Is there a bond in the 9lπ state of CH⁶⁺?

An electron in ℝ³ has H = −½Δ − 6/r_A − 1/r_B in atomic units, with A and B fixed R apart. In ξ = (r_A+r_B)/R and η = (r_B−r_A)/R, the level that becomes 9l in the united atom, 9lπ, has axial angular momentum m = 1, no node in ξ and 7 nodes in η. With its energy E(R), does W = E + 6/R have a well, or dip under its limit at infinite R?

Bounds are rounded outwards (lower ones down, upper ones up), with the well's depth rounded down and distances after "good to" up. The percentage comes from the printed numbers.

The levels 2pπ, 3dπ, … differ only in η nodes and never cross. At large R the first 7 go to A's n = 2 to 8, so 9lπ ends at −2/9 on A, with n = 9 and parabolic numbers n₁ = 0, n₂ = 7. There W ≈ −2/9 + 5/R − 63/(4R²) − 963/(4R³) (uncertified), which repels at long range through the charges 1 and 5 of the fragments.

With E = −2p²/R², 2r_Ar_B(H−E) is the sum of X = −∂(ξ²−1)∂ + 1/(ξ²−1) + p²(ξ²−1) − 7Rξ on ξ > 1 and Y = −∂(1−η²)∂ + 1/(1−η²) + p²(1−η²) − 5Rη on |η| < 1. X's lowest eigenvalue α and Y's eighth β grow with p and cancel at the level, so 9lπ lies above a trial energy exactly when α + β > 0 there. On Laguerre and Legendre series, X and Y are diagonal plus a sum of squares. Dropping the squares beyond a cut gives exact floors under α and β, and zeroing the coefficients beyond it gives ceilings.
An uncertified scan of the curve suggests three distances, and their energies the trial value W = −0.126, where p² = 3R + 0.063R²:
R = 20, p² ≈ 85.200: α ≥ −119 and β ≥ 131, so α + β ≥ 12.
R = 30, p² ≈ 146.70: α ≤ −179.65 and β ≤ 179.55, so α + β ≤ −0.1.
R = 40, p² ≈ 220.80: α ≥ −240.11 and β ≥ 240.21, so α + β ≥ 0.1.
So W is under −0.126 at 30 but above it at 20 and 40, and has a minimum between. Shorter cuts at N Laguerre and L Legendre terms show how many that takes:
N | L | W(20) ≥ | W(30) ≤ | W(40) ≥ | well? | time
2 | 15 | −0.10668 | −0.11413 | −0.58175 | undecided | 10 ms
2 | 17 | −0.09879 | −0.12410 | −0.28578 | undecided | 10 ms
2 | 19 | −0.09820 | −0.12553 | −0.18465 | undecided | 10 ms
3 | 21 | −0.06230 | −0.12640 | −0.12594 | yes | 10 ms
4 | 21 | −0.06071 | −0.12642 | −0.12568 | yes | 10 ms
5 | 24 | −0.06068 | −0.12643 | −0.12565 | yes | 10 ms

Closer triples narrow it. W(32) is at least 0.00039 under W(30) and 0.00030 under W(34). W(31.6) is at least 2.0×10⁻⁶ under W(31.4) and 5.8×10⁻⁶ under W(31.8). W(31.54) is at least 6.7×10⁻⁸ under W(31.52) and 1.5×10⁻⁸ under W(31.56). So a minimum lies within 0.02 of 31.54, where W ≤ −0.12684.

Here are more enclosures along 9lπ. The kinetic energy T, and W's slope, which the virial theorem gives as −(W+T)/R from unrounded values, are uncertified.
R | E | W + 2/9 | T | slope
19 | [−0.3609, −0.3608] | [0.1771, 0.1773] | 0.367 | −0.017
25 | [−0.3488, −0.3487] | [0.1134, 0.1136] | 0.263 | −0.0062
32 | [−0.3144, −0.3143] | [0.0953, 0.0955] | 0.124 | 7.7×10⁻⁵
39 | [−0.2796, −0.2795] | [0.0964, 0.0966] | 0.121 | 0.00011
45.9 | [−0.2561, −0.2560] | [0.0968, 0.0970] | 0.125 | 4×10⁻⁷
50 | [−0.2515, −0.2514] | [0.0907, 0.0909] | 0.208 | −0.0015
79 | [−0.2381, −0.2380] | [0.0600, 0.0602] | 0.218 | −0.00071

To cover the gaps between these points, note that the product RE falls as R grows, with slope −T. So a floor under E at R keeps W ≥ −0.128 inwards as far as (RE + 6)/(−0.128):
E(45.9) ≥ −0.2561 gives RW ≥ −5.75499, good to 44.97.
E(44.97) ≥ −0.2588 gives RW ≥ −5.638236, good to 44.05.
E(44.05) ≥ −0.2616 gives RW ≥ −5.52348, good to 43.16.
E(43.16) ≥ −0.2645 gives RW ≥ −5.41582, good to 42.32.
E(42.32) ≥ −0.2673 gives RW ≥ −5.312136, good to 41.51.
E(41.51) ≥ −0.2701 gives RW ≥ −5.211851, good to 40.72.
E(40.72) ≥ −0.273 gives RW ≥ −5.11656, good to 39.98.
E(39.98) ≥ −0.2758 gives RW ≥ −5.026484, good to 39.27.
E(39.27) ≥ −0.2786 gives RW ≥ −4.940622, good to 38.6.
E(38.6) ≥ −0.2813 gives RW ≥ −4.85818, good to 37.96.
In all, 41 steps reach 0, the shortest 0.26 long at R = 31.8. W ≥ −0.1271 takes 92 steps (1.3 s). W ≥ −0.12688 takes 237 steps (3.0 s).

So the least W for R ≤ 45.9 is in [−0.12688, −0.12684], a gap of 2.6% of the depth 0.00153 that comes next. Leaving the well outwards costs at least 0.00153 hartree, as W(45.9) ≥ −0.12531. Its bottom is at least 0.095 above −2/9, so this well is only metastable.